Quantum Max Cut on a polyhedron of 10 triangles and 3 quadrilaterals, with weights

On 10 qubits, hᵢⱼ = (1 − SWAPᵢⱼ)/2 projects on a singlet. Bound the top eigenvalue λ of Σ w hᵢⱼ over the 21 edges:
w = 3 on 4–5, 4–6, 5–6, 5–7, 5–8, 6–7, 6–10, 7–8, 7–10
w = 2 on 1–4, 1–8, 3–4, 3–10, 8–9, 9–10
w = 1 on 1–2, 2–3, 2–9, 4–8, 4–10, 8–10

Bounds are rounded outwards (lower ones down, upper ones up). Percentages come from the printed bounds, and the share of λ that the matching achieves is rounded down.

Any state's score bounds λ from below. A maximum cut, {1,3,5,6,7,9} | {2,4,8,10}, misses 4–8, 4–10, 5–6, 5–7, 6–7, 8–10, and scores 33/2 as a product state. Singlets on the matching 1–4, 2–3, 5–8, 6–7, 9–10 leave 1/4 on the other edges, and score 11 + 34/4 = 19.5.

From above, a star of d edges has Σh ≤ (d+1)/2, so the positive parts of 2⟨h⟩ − 1 form a fractional matching. Its dual, yᵢ + yⱼ ≥ w with y = 3/2 on {4…8,10} and 1/2 on {1,2,3,9}, gives λ ≤ (45 + 11)/2 = 28.

Squares of Hermitian operators are nonnegative, and expand by h² = h and {hᵢⱼ, hᵢₖ} = (hᵢⱼ + hᵢₖ − hⱼₖ)/2. Images are under the 6 symmetries generated by (3 9)(4 8)(6 7) and (1 3)(5 6)(8 10).
  (5 − 2h₁,₂ − 3(h₁,₄ + h₁,₈))² = 25 − 10h₁,₂ − 13.5(h₁,₄ + h₁,₈) − 3(h₂,₄ + h₂,₈) − 4.5h₄,₈, weight 12, 3 images
  (3 − 2(h₁,₄ + h₁,₈ + h₄,₈))² = 9 − 6(h₁,₄ + h₁,₈ + h₄,₈), weight 13, 3 images
  (3 − 2(h₄,₅ + h₄,₆ + h₅,₆))² = 9 − 6(h₄,₅ + h₄,₆ + h₅,₆), weight 60, 3 images
The weighted sum is ≥ 0, with constant 3×12×25 + 3×13×9 + 3×60×9 = 2871. Dropping non-edges, each coefficient of −h should reach 120w:
  1–2, 2–3, 2–9: 12×10 = 120
  1–4, 1–8, 3–4, 3–10, 8–9, 9–10: 12×13.5 + 13×6 = 240
  4–5, 4–6, 5–8, 6–10, 7–8, 7–10: 60×6 = 360
  4–8, 4–10, 8–10: 12×4.5 + 13×6 = 132
  5–6, 5–7, 6–7: 60×6 = 360
So λ ≤ 2871/120 = 23.925.

Diagonalization certifies 22.22994 ≤ λ ≤ 22.22995. Measured from the lower end, the stars are 26% off and these squares 7.6%. At level k of a hierarchy, a semidefinite program finds the best sum of squares of degree-k polynomials in Paulis or swaps:
  Pauli level 1 (12 moments): λ ≤ 29.8561, 34% off
  swap level 1 (132 moments): λ ≤ 23.0589, 3.7% off
  Pauli level 2 (132 moments, 0.1 s): λ ≤ 22.6681, 2.0% off
  swap level 1 plus products of two edges (637 moments, 1 s): λ ≤ 22.22995, <0.001% off

Uncertified ⟨h⟩ at swap level 1 (in brackets, one of several top eigenstates, symmetrized), for one edge of each symmetry class: 0.65 (0.63) on 1–2, 0.61 (0.61) on 1–4, 0.49 (0.45) on 4–5, 0.17 (0.15) on 4–8, 0.49 (0.50) on 5–6. The relaxation puts 12.011 on the 36 pairs within {1…8,10}, where a total spin ≥ 1/2 allows (9 − 1)(9 + 3)/8 = 12. That constraint with its symmetry images gains almost nothing.

Total spin 5 scores 0. For each lower total spin S, the top eigenvalue, and its bound from swap level 1 with ⟨hS²⟩ = S(S+1)⟨h⟩ imposed:
  S = 4, irrep [9,1], dimension 10 − 1 = 9: x/2 ≈ 8.639, where x³ − 33x² + 322x − 870 = 0; bound 8.885
  S = 3, irrep [8,2], dimension 45 − 10 = 35: 15.454; bound 15.671
  S = 2, irrep [7,3], dimension 120 − 45 = 75: 19.683; bound 20.128
  S = 1, irrep [6,4], dimension 210 − 120 = 90: 21.335; bound 22.297
  S = 0, irrep [5,5], dimension 252 − 210 = 42: 22.230; bound 22.817
Only S = 0 and 1 have bounds reaching λ.

By the printed squares alone, the matching achieves 19.5/23.925 ≥ 81.5% of λ.